Casimir bounds for a Heisenberg magnet in a field on an infinite decorated chain of three sites per cell

Site i has spin sᵢ and spin vector Sᵢ (ħ = 1). H is the sum of h over all shifts of the site numbers by multiples of 3. Enclose the ground-state energy per cell, e₀, for
  (a) h = S₁·S₂ + S₁·S₄ + S₂·S₃ + 2S₂·S₄ + 2S₃·S₄ + 2S₃·S₆ − 7(S₁ᶻ + S₂ᶻ + S₃ᶻ), with all spins 1
  (b) h = S₁·S₂ + S₁·S₄ + 2S₂·S₃ + 2S₂·S₄ + 2S₃·S₄ + 2S₃·S₆ − 9(S₁ᶻ + S₂ᶻ + S₃ᶻ), with all spins 1

Bounds are rounded outwards (lower ones down, upper ones up). Percentages come from the rounded numbers as printed.

(a) Giving each term its own lowest eigenvalue, e₀ ≥ −39. Larger blocks can do better, and the addition of angular momenta solves some of them. Translates of a term count as the same term.

If the spins of two groups of sites add up to p ≥ q, the scalar product of their spin vectors is at least −q(p + 1). Two groups of sites whose spins add up to p and q have, at total spin S, a scalar product of at least [S(S+1) − p(p+1) − q(q+1)]/2. When a block's field μ equals one of its allowed values of S, S(S+1)/2 − μS is least there. Allowing single bonds to take shares of the field, write h as the sum of the left sides in
  (1/2)S₄·S₁ ≥ −(1/2)·1·2 = −1
  (1/2)[S₄·S₁ − (S₁ + S₄)ᶻ] ≥ (1/2)[(2 − 2·2)/2 − 1] = −1
  S₄·S₂ − (S₂ + S₄)ᶻ ≥ (2 − 2·2)/2 − 1 = −2
  S₄·S₂ − 2(S₂ + S₄)ᶻ ≥ (6 − 2·2)/2 − 4 = −3
  S₄·S₃ ≥ −1·2 = −2
  S₄·S₃ − (S₃ + S₄)ᶻ ≥ −2
  S₁·S₂ − 2(S₁ + S₂)ᶻ ≥ −3
  S₂·S₃ − 2(S₂ + S₃)ᶻ ≥ −3
  2[S₆·S₃ − (S₃ + S₆)ᶻ] ≥ 2[(2 − 2·2)/2 − 1] = −4
The shared terms add up: 1/2 + 1/2 = 1 for S₁·S₄; −(1/2)·2 − 1 − 1·2 − 1 − 1·2 = −7 for S₁ᶻ; 1 + 1 = 2 for S₂·S₄, S₃·S₄; −1 − 1·2 − 1·2 − 1·2 = −7 for S₂ᶻ; −1 − 1·2 − 2·2 = −7 for S₃ᶻ. So e₀ ≥ −21.

Allowing stars (a site with some of its neighbours), write h as the sum of the left sides in
  S₄·S₁ − (S₁ + S₄)ᶻ ≥ −2
  (2/3)[S₄·S₃ − (S₃ + S₄)ᶻ] ≥ (2/3)[(2 − 2·2)/2 − 1] = −4/3
  (2/3)[S₂·S₃ − (S₂ + S₃)ᶻ] ≥ −4/3
  (5/3)[S₆·S₃ − (S₃ + S₆)ᶻ] ≥ (5/3)[(2 − 2·2)/2 − 1] = −10/3
  S₄·(S₂ + S₃) − 2(S₂ + S₃ + S₄)ᶻ ≥ (6 − 2 − 6)/2 − 4 = −5
  S₄·(S₂ + S₅) − 2(S₂ + S₄ + S₅)ᶻ ≥ −5
  (1/6)[S₃·(S₂ + S₄) − 2(S₂ + S₃ + S₄)ᶻ] ≥ (1/6)[(6 − 2 − 6)/2 − 4] = −5/6
  (1/6)S₆·(S₃ + S₅ + S₇ + S₉) ≥ −(1/6)·1·5 = −5/6
Here −1·2 − 2/3 − 1·2 − 1·2 − (1/6)·2 = −7 for S₁ᶻ; 2/3 + 1 + 1/6 + 1/6 = 2 for S₃·S₄; −2/3 − 2/3 − (5/3)·2 − 1·2 − (1/6)·2 = −7 for S₃ᶻ; 2/3 + 1/6 + 1/6 = 1 for S₂·S₃; −2/3 − 1·2 − 1·4 − (1/6)·2 = −7 for S₂ᶻ; 5/3 + (1/6)·2 = 2 for S₃·S₆; 1 + 1 = 2 for S₂·S₄. So e₀ ≥ −59/3 ≥ −19.6667.

Over all pairs of a group with total spin S, Σ Sᵢ·Sⱼ = [S(S+1) − Σ sᵢ(sᵢ+1)]/2. Allowing fully connected groups, write h as the sum of the left sides in
  3(−S₂ᶻ) ≥ −3
  S₄·S₃ − (S₃ + S₄)ᶻ ≥ −2
  2[S₆·S₃ − (S₃ + S₆)ᶻ] ≥ −4
  S₁·S₂ + S₁·S₄ + S₂·S₄ − 2(S₁ + S₂ + S₄)ᶻ ≥ (6 − 3·2)/2 − 4 = −4
  S₂·S₃ + S₂·S₄ + S₃·S₄ − 2(S₂ + S₃ + S₄)ᶻ ≥ −4
Here −3 − 1·2 − 1·2 = −7 for S₂ᶻ; 1 + 1 = 2 for S₃·S₄, S₂·S₄; −1 − 1·4 − 1·2 = −7 for S₁ᶻ; −1 − 2·2 − 1·2 = −7 for S₃ᶻ. So e₀ ≥ −17. Allowing bipartite blocks (two groups with every bond between them) gains nothing.

For an upper bound, take the state, repeated every six sites, with
  S₄ + S₆ (spin 2) and S₃ + S₇ (spin 2) coupled to spin 2 up, with scalar product −3 and ⟨S₃ᶻ⟩ = ⟨S₄ᶻ⟩ = ⟨S₆ᶻ⟩ = ⟨S₇ᶻ⟩ = 1/2
  S₂ᶻ = S₅ᶻ = 1
In a group of sites at its largest spin p, Sᵢ acts as sᵢ/p times the group's spin, and an inner bond gives sᵢsⱼ. The moments follow from a rule: if spins p and q are coupled to total spin S with Sᶻ = S, the first has the mean z component [S(S+1) + p(p+1) − q(q+1)]/(2S + 2). A bond between separate factors of the state gives ⟨Sᵢᶻ⟩⟨Sⱼᶻ⟩. Two cells give e₀ ≤ [1/2 + (1/2)·(1/2) + 1/2 + 2·(1/2) + 2·(−3/4) + 2·(−3/4) + 1/2 − 3/4 + 1/2 + 2·(1/2) + 2·(−3/4) + 2·(1/2)·(1/2) − 7·4]/2 = −57/4 = −14.25.

Hence −17 ≤ e₀ ≤ −14.25, a gap of 19% of the trial energy's depth below the spectrum's mean (at 0).

(b) Term by term, e₀ ≥ −47.

Allowing single bonds to take shares of the field, write h as the sum of the left sides in
  S₄·S₁ − (S₁ + S₄)ᶻ ≥ −2
  (1/2)[S₄·S₂ − (S₂ + S₄)ᶻ] ≥ −1
  (3/2)[S₄·S₂ − 2(S₂ + S₄)ᶻ] ≥ (3/2)[(6 − 2·2)/2 − 4] = −9/2
  (1/2)S₄·S₃ ≥ −1
  (3/2)[S₄·S₃ − (S₃ + S₄)ᶻ] ≥ (3/2)[(2 − 2·2)/2 − 1] = −3
  S₁·S₂ − 2(S₁ + S₂)ᶻ ≥ −3
  (1/2)[S₂·S₃ − (S₂ + S₃)ᶻ] ≥ −1
  (3/2)[S₂·S₃ − 2(S₂ + S₃)ᶻ] ≥ −9/2
  2[S₆·S₃ − (S₃ + S₆)ᶻ] ≥ −4
Here −1·2 − 1/2 − (3/2)·2 − 3/2 − 1·2 = −9 for S₁ᶻ; 1/2 + 3/2 = 2 for S₂·S₄, S₃·S₄, S₂·S₃; −1/2 − (3/2)·2 − 1·2 − 1/2 − (3/2)·2 = −9 for S₂ᶻ; −3/2 − 1/2 − (3/2)·2 − 2·2 = −9 for S₃ᶻ. So e₀ ≥ −24.

Allowing stars, write h as the sum of the left sides in
  (2/3)[S₄·S₁ − (S₁ + S₄)ᶻ] ≥ −4/3
  (2/3)[S₂·S₃ − (S₂ + S₃)ᶻ] ≥ −4/3
  (5/3)[S₆·S₃ − (S₃ + S₆)ᶻ] ≥ −10/3
  (1/3)[S₄·(S₁ + S₂) − 2(S₁ + S₂ + S₄)ᶻ] ≥ (1/3)[(6 − 2 − 6)/2 − 4] = −5/3
  (2/3)[S₄·(S₂ + S₃) − 2(S₂ + S₃ + S₄)ᶻ] ≥ (2/3)[(6 − 2 − 6)/2 − 4] = −10/3
  (5/6)[S₄·(S₂ + S₅) − 2(S₂ + S₄ + S₅)ᶻ] ≥ (5/6)[(6 − 2 − 6)/2 − 4] = −25/6
  (1/6)[S₂·(S₁ + S₄) − 2(S₁ + S₂ + S₄)ᶻ] ≥ −5/6
  (1/6)[S₆·(S₃ + S₉) − 2(S₃ + S₆ + S₉)ᶻ] ≥ −5/6
  (4/3)[S₃·(S₂ + S₄) − 2(S₂ + S₃ + S₄)ᶻ] ≥ (4/3)[(6 − 2 − 6)/2 − 4] = −20/3
Here 2/3 + 1/3 = 1 for S₁·S₄; −(2/3)·2 − (1/3)·4 − (2/3)·2 − (5/6)·2 − (1/6)·4 − (4/3)·2 = −9 for S₁ᶻ; 2/3 + 4/3 = 2 for S₂·S₃, S₃·S₄; −2/3 − (1/3)·2 − (2/3)·2 − (5/6)·4 − (1/6)·2 − (4/3)·2 = −9 for S₂ᶻ; −2/3 − (5/3)·2 − (2/3)·2 − (1/6)·6 − (4/3)·2 = −9 for S₃ᶻ; 5/3 + (1/6)·2 = 2 for S₃·S₆; 1/3 + 2/3 + 5/6 + 1/6 = 2 for S₂·S₄; 5/6 + 1/6 = 1 for S₁·S₂. So e₀ ≥ −47/2 = −23.5.

Allowing fully connected groups, write h as the sum of the left sides in
  (5/2)(−S₂ᶻ) ≥ −5/2
  S₆·S₃ − (S₃ + S₆)ᶻ ≥ −2
  (1/2)[S₄·(S₁ + S₅) − 2(S₁ + S₄ + S₅)ᶻ] ≥ (1/2)[(6 − 2 − 6)/2 − 4] = −5/2
  (1/2)[S₆·(S₃ + S₅) − 2(S₃ + S₅ + S₆)ᶻ] ≥ −5/2
  (1/2)[S₆·(S₃ + S₇) − 2(S₃ + S₆ + S₇)ᶻ] ≥ −5/2
  (1/2)[S₁·S₂ + S₁·S₄ + S₂·S₄ − 3(S₁ + S₂ + S₄)ᶻ] ≥ (1/2)[(12 − 3·2)/2 − 9] = −3
  (3/2)[S₂·S₃ + S₂·S₄ + S₃·S₄ − 2(S₂ + S₃ + S₄)ᶻ] ≥ (3/2)[(6 − 3·2)/2 − 4] = −6
Here −5/2 − (1/2)·2 − (1/2)·2 − (1/2)·3 − (3/2)·2 = −9 for S₂ᶻ; 1 + 1/2 + 1/2 = 2 for S₃·S₆; −1·2 − (1/2)·4 − (1/2)·4 − (3/2)·2 = −9 for S₃ᶻ; 1/2 + 1/2 = 1 for S₁·S₄, S₁·S₂; −(1/2)·4 − (1/2)·2 − (1/2)·6 − (3/2)·2 = −9 for S₁ᶻ; 1/2 + 3/2 = 2 for S₂·S₃, S₃·S₄, S₂·S₄. So e₀ ≥ −21.

Allowing bipartite blocks, write h as the sum of the left sides in
  (7/3)(−S₂ᶻ) ≥ −7/3
  (4/3)[S₆·S₃ − (S₃ + S₆)ᶻ] ≥ (4/3)[(2 − 2·2)/2 − 1] = −8/3
  (1/3)[S₆·(S₃ + S₅) − 2(S₃ + S₅ + S₆)ᶻ] ≥ −5/3
  (2/3)[S₁·S₂ + S₁·S₄ + S₂·S₄ − 3(S₁ + S₂ + S₄)ᶻ] ≥ (2/3)[(12 − 3·2)/2 − 9] = −4
  S₂·S₃ + S₂·S₄ + S₃·S₄ − 2(S₂ + S₃ + S₄)ᶻ ≥ −4
  (1/3)[S₂·S₃ + S₂·S₄ + S₃·S₄ − 3(S₂ + S₃ + S₄)ᶻ] ≥ (1/3)[(12 − 3·2)/2 − 9] = −2
  (1/3)[(S₄ + S₆)·(S₃ + S₅ + S₇) − 3(S₃ + S₄ + S₅ + S₆ + S₇)ᶻ] ≥ (1/3)[(12 − 6 − 12)/2 − 9] = −4
Here −7/3 − (1/3)·2 − (2/3)·3 − 1·2 − (1/3)·3 − (1/3)·3 = −9 for S₂ᶻ; 4/3 + 1/3 + 1/3 = 2 for S₃·S₆; −(4/3)·2 − (1/3)·4 − 1·2 − (1/3)·3 − (1/3)·6 = −9 for S₃ᶻ; 1/3 + 1 + 1/3 + 1/3 = 2 for S₂·S₃; 2/3 + 1/3 = 1 for S₁·S₂, S₁·S₄; 2/3 + 1 + 1/3 = 2 for S₂·S₄; −(2/3)·6 − 1·2 − (1/3)·3 − (1/3)·6 = −9 for S₁ᶻ; 1 + 1/3 + (1/3)·2 = 2 for S₃·S₄. So e₀ ≥ −62/3 ≥ −20.6667.

For an upper bound, take the state, repeated every six sites, with
  S₉ and S₆ + S₁₀ (spin 2) coupled to spin 2 up, with scalar product −1 and ⟨S₆ᶻ⟩ = ⟨S₁₀ᶻ⟩ = 5/6, ⟨S₉ᶻ⟩ = 1/3
  S₁ᶻ = S₂ᶻ = S₅ᶻ = 1
Two cells give e₀ ≤ [1 + 5/6 + 2·(1/3) + 2·(5/6) + 2·(−1/2) + 2·(1/3)·(5/6) + 5/6 + 5/6 + 2·(5/6) + 2 + 2·(5/6) + 2·(−1/2) − 9·5]/2 = −635/36 ≤ −17.6388.

Hence −20.6667 ≤ e₀ ≤ −17.6388, a gap of 17% of the trial energy's depth below the spectrum's mean (at 0).